Ground-state bootstrap of a Fermi–Pasta–Ulam–Tsingou chain with fixed ends

On the whole of ℝ³, with ħ = 1, H = ½(p_x² + p_y² + p_z²) + V and
  V = [x² + (y − x)² + (z − y)² + z²] + 0.25[x³ + (y − x)³ + (z − y)³ − z³] + [x⁴ + (y − x)⁴ + (z − y)⁴ + z⁴] + 3y².
Bound the ground energy E₀ on both sides.

Bounds, including derived ones, are rounded outwards (lower ones down, upper ones up). Widths, growth factors and percentages come from the printed numbers, and keep two significant digits.

Expanded, V = 2x⁴ − 4x³y + 6x²y² − 4xy³ + 2y⁴ − 4y³z + 6y²z² − 4yz³ + 2z⁴ + 0.75x²y − 0.75xy² + 0.75y²z − 0.75yz² + 2x² − 2xy + 5y² − 2yz + 2z². The ground state is invariant under (x, y, z) → (−z, −y, −x). The partial derivatives of V are
  V_x = 8x³ − 12x²y + 12xy² − 4y³ + 1.5xy − 0.75y² + 4x − 2y
  V_y = −4x³ + 12x²y − 12xy² + 8y³ − 12y²z + 12yz² − 4z³ + 0.75x² − 1.5xy + 1.5yz − 0.75z² − 2x + 10y − 2z
  V_z = −4y³ + 12y²z − 12yz² + 8z³ + 0.75y² − 1.5yz − 2y + 4z
Stationarity, ⟨[H, O]⟩ = 0, gives
  O = xp_x: ⟨p_x²⟩ = 8⟨x⁴⟩ − 12⟨x³y⟩ + 12⟨x²y²⟩ − 4⟨xy³⟩ + 1.5⟨x²y⟩ − 0.75⟨xy²⟩ + 4⟨x²⟩ − 2⟨xy⟩
  O = yp_y: ⟨p_y²⟩ = −4⟨x³y⟩ + 12⟨x²y²⟩ − 12⟨xy³⟩ + 8⟨y⁴⟩ − 12⟨y³z⟩ + 12⟨y²z²⟩ − 4⟨yz³⟩ + 0.75⟨x²y⟩ − 1.5⟨xy²⟩ + 1.5⟨y²z⟩ − 0.75⟨yz²⟩ − 2⟨xy⟩ + 10⟨y²⟩ − 2⟨yz⟩
  O = p_x: 8⟨x³⟩ − 12⟨x²y⟩ + 12⟨xy²⟩ − 4⟨y³⟩ + 1.5⟨xy⟩ − 0.75⟨y²⟩ + 4⟨x⟩ − 2⟨y⟩ = 0
  O = xp_y − yp_x: −4⟨x⁴⟩ + 4⟨x³y⟩ − 4⟨xy³⟩ − 12⟨xy²z⟩ + 12⟨xyz²⟩ − 4⟨xz³⟩ + 4⟨y⁴⟩ + 0.75⟨x³⟩ − 1.5⟨x²y⟩ − 1.5⟨xy²⟩ + 1.5⟨xyz⟩ − 0.75⟨xz²⟩ + 0.75⟨y³⟩ − 2⟨x²⟩ + 6⟨xy⟩ − 2⟨xz⟩ + 2⟨y²⟩ = 0
  O = yp_z − zp_y: 4⟨x³z⟩ − 12⟨x²yz⟩ + 12⟨xy²z⟩ − 4⟨y⁴⟩ + 4⟨y³z⟩ − 4⟨yz³⟩ + 4⟨z⁴⟩ − 0.75⟨x²z⟩ + 1.5⟨xyz⟩ + 0.75⟨y³⟩ − 1.5⟨y²z⟩ − 1.5⟨yz²⟩ + 0.75⟨z³⟩ + 2⟨xz⟩ − 2⟨y²⟩ − 6⟨yz⟩ + 2⟨z²⟩ = 0
So E₀ = ⟨ε⟩, with ε = 6x⁴ − 12x³y + 18x²y² − 12xy³ + 6y⁴ − 12y³z + 18y²z² − 12yz³ + 6z⁴ + 1.875x²y − 1.875xy² + 1.875y²z − 1.875yz² + 4x² − 4xy + 10y² − 4yz + 4z².

Every state has ⟨O†O⟩ ≥ 0, and the ground state also has ⟨O†[H, O]⟩ ≥ 0, as O cannot lower its energy. For O = ∂_x + W, with a polynomial W, these are ⟨P⟩ ≥ 0 and ⟨N⟩ ≥ 0, where
  P = xV_x + W² − W_x, N = ½V_xx − 2WV_x + 0.5|∇W|², and likewise in the other variables.

From below:
  O = ∂_x + 2.4x − 0.6y − 0.1z + 0.1x² + 0.1xy: P₁ = 8.01x⁴ − 11.98x³y + 12.01x²y² − 4xy³ + 0.48x³ + 1.86x²y − 0.02x²z − 0.87xy² − 0.02xyz + 9.76x² − 4.88xy − 0.48xz + 0.36y² + 0.12yz + 0.01z² − 0.2x − 0.1y − 2.4
  O = ∂_y − 0.6x + 3.5y − 0.6z + 0.1x² − 0.2xy + 0.2yz − 0.1z²: P₂ = 0.01x⁴ − 4.04x³y + 12.04x²y² + 0.04x²yz − 0.02x²z² − 12xy³ − 0.08xy²z + 0.04xyz² + 8y⁴ − 12y³z + 12.04y²z² − 4.04yz³ + 0.01z⁴ − 0.12x³ + 1.69x²y − 0.12x²z − 2.9xy² + 0.12xz² + 2.9y²z − 1.69yz² + 0.12z³ + 0.36x² − 6.2xy + 0.72xz + 22.25y² − 6.2yz + 0.36z² + 0.2x − 0.2z − 3.5
  O = ∂_z − 0.1x − 0.6y + 2.4z − 0.1yz − 0.1z²: P₃ = −4y³z + 12.01y²z² − 11.98yz³ + 8.01z⁴ + 0.02xyz + 0.02xz² + 0.87y²z − 1.86yz² − 0.48z³ + 0.01x² + 0.12xy − 0.48xz + 0.36y² − 4.88yz + 9.76z² + 0.1y + 0.2z − 2.4
  ε − 0.5P₁ − 0.5P₂ − 0.5P₃ = 1.99x⁴ − 3.99x³y + 5.975x²y² − 0.02x²yz + 0.01x²z² − 4xy³ + 0.04xy²z − 0.02xyz² + 2y⁴ − 4y³z + 5.975y²z² − 3.99yz³ + 1.99z⁴ − 0.18x³ + 0.1x²y + 0.07x²z + 0.01xy² − 0.07xz² − 0.01y²z − 0.1yz² + 0.18z³ − 1.065x² + 1.48xy + 0.12xz − 1.485y² + 1.48yz − 1.065z² + 4.15
This equals 3.73 + vᵀGv, where the positive pivots of G's Gaussian elimination show that it is a sum of squares:
  v = (z², yz, y², xy, x², z, x, 1), G = [1.99, −1.995, 0.98, −0.01, 0.005, 0.09, −0.035, −0.6; −1.995, 4.015, −2, 0.02, −0.01, −0.05, −0.03, 0.74; 0.98, −2, 2, −2, 0.98, −0.005, 0.005, −0.7425; −0.01, 0.02, −2, 4.015, −1.995, 0.03, 0.05, 0.74; 0.005, −0.01, 0.98, −1.995, 1.99, 0.035, −0.09, −0.6; 0.09, −0.05, −0.005, 0.03, 0.035, 0.135, 0.06, 0; −0.035, −0.03, 0.005, 0.05, −0.09, 0.06, 0.135, 0; −0.6, 0.74, −0.7425, 0.74, −0.6, 0, 0, 0.42], pivots ≈ 2.0, 2.0, 1.0, 0.069, 0.99, 0.12, 0.067, 0.010
Hence E₀ ≥ 3.73.

From above:
  O = ∂_x + 3.4x − 0.2y: N₄ = −54.4x⁴ + 84.8x³y − 86.4x²y² + 32xy³ − 1.6y⁴ − 10.2x²y + 5.7xy² − 0.3y³ − 15.2x² + 3.2xy + 5.2y² + 0.75y + 7.8
  O = ∂_y − 0.2x + 4.3y − 0.2z: N₅ = −1.6x⁴ + 39.2x³y − 1.6x³z − 108x²y² + 4.8x²yz + 106.4xy³ − 9.6xy²z + 4.8xyz² − 1.6xz³ − 68.8y⁴ + 106.4y³z − 108y²z² + 39.2yz³ − 1.6z⁴ + 0.3x³ − 7.05x²y + 0.3x²z + 12.9xy² − 0.3xz² − 12.9y²z + 7.05yz² − 0.3z³ + 5.2x² + 9.2xy − 1.6xz − 74y² + 9.2yz + 5.2z² − 0.75x + 0.75z + 14.285
  O = ∂_z − 0.2y + 3.4z: N₆ = −1.6y⁴ + 32y³z − 86.4y²z² + 84.8yz³ − 54.4z⁴ + 0.3y³ − 5.7y²z + 10.2yz² + 5.2y² + 3.2yz − 15.2z² − 0.75y + 7.8
  −ε − 0.17N₄ − 0.13N₅ − 0.17N₆ − 0.01V_x + 0.01V_z = 3.456x⁴ − 7.512x³y + 0.208x³z + 10.728x²y² − 0.624x²yz − 7.272xy³ + 1.248xy²z − 0.624xyz² + 0.208xz³ + 3.488y⁴ − 7.272y³z + 10.728y²z² − 7.512yz³ + 3.456z⁴ − 0.119x³ + 0.8955x²y − 0.039x²z − 0.891xy² + 0.039xz² + 0.891y²z − 0.8955yz² + 0.119z³ − 2.092x² + 2.245xy + 0.208xz − 2.133y² + 2.245yz − 2.092z² + 0.0575x − 0.0575z − 4.50905
This is −5.3 plus a sum of squares, whose exact Gram matrix has size 10.
Hence E₀ ≤ 5.3.

Give weight 1 to x, y and z and weight 2 to each momentum. Both conditions, for all O up to a total weight, and stationarity, for products of two such O, form a semidefinite program in the moments. Its least and greatest ⟨H⟩ bound E₀, and its duals are checked exactly. The width between the bounds is relative to the zero-point energy, E₀ − min V ≈ 4.27.

constraints | free moments | lower | upper | width | seconds
⟨V⟩ with position moments only | 18 | −0.0001 | none | — | 0.02
weight 2, without ⟨O†[H, O]⟩ ≥ 0 | 16 | 3.84 | none | — | 0.03
weight 2 (13 operators) | 24 | 3.84 | 4.96 | 0.26 | 0.04
weight 3 (32 operators) | 68 | 4.2727 | 4.298 | 0.0059 | 0.3
weight 4 (71 operators) | 135 | 4.2742659 | 4.27439 | 2.9×10⁻⁵ | 3
weight 5 (140 operators) | 274 | 4.27427073 | 4.27427083 | 2.3×10⁻⁸ | 52

Trial states give E₀ ≤ 4.46 (Hartree product) and E₀ ≤ 4.27427075 (24 oscillator states a variable). The bootstrap's upper bound passes the first at weight 3.

With constraints left out at weight 3, each bound's distance from the opposite end of the best interval, [4.27427073, 4.27427075], grows by the factor in brackets:

restriction | lower | upper
no O above weight 2 mixes three variables | 4.2726 (×1.1) | 4.298 (×1.0)
⟨O†O⟩ only without momenta | 2.53 (×1100) | 4.74 (×20)
⟨O†[H, O]⟩ ≥ 0 only to weight 2, stationarity kept | 3.84 (×280) | 4.96 (×29)
⟨O†O⟩ only to weight 2 | 3.84 (×280) | 4.96 (×29)
no O of weight 3 acts on x or z | 3.90 (×240) | 4.91 (×27)

The same constraints bound other means. The further columns are uncertified.

mean of | certified at weight 3 | a loose optimum at weight 2, without ⟨O†[H, O]⟩ ≥ 0 | Hartree product state
x | [0.0032, 0.0074] | 0.0059 | 0.0100
x² | [0.1808, 0.1837] | 0.22 | 0.17
y² | [0.1443, 0.1455] | 0.16 | 0.12
xy | [0.0373, 0.0385] | 0.038 | 0 within 10⁻⁴
xz | [0.0141, 0.0167] | 0.016 | 0 within 10⁻⁴
x⁴ | [0.0953, 0.0984] | 0.049 | 0.078
p_x² | [1.452, 1.468] | 1.20 | 1.52

O = x + 0.84y + z − 0.02x² − 0.01xy + 0.01yz + 0.02z² − 0.06x³ − 0.06z³ has zero mean, ⟨O[H, O]⟩ ≤ 1.2908 and ⟨O²⟩ ≥ 0.5926, so E₁ − E₀ ≤ 2.179 (diagonalization gives 2.159). The variance of y is at least 0.144, so the dipole sum rule makes its polarizability at least 4 × 0.144² ≥ 0.082. A Gaussian with variances 0.16, 0.12 and 0.16, centred at (0.01, 0, −0.01), gives E₀ ≤ 4.468, above the best upper bound by 4.5% of the zero-point energy.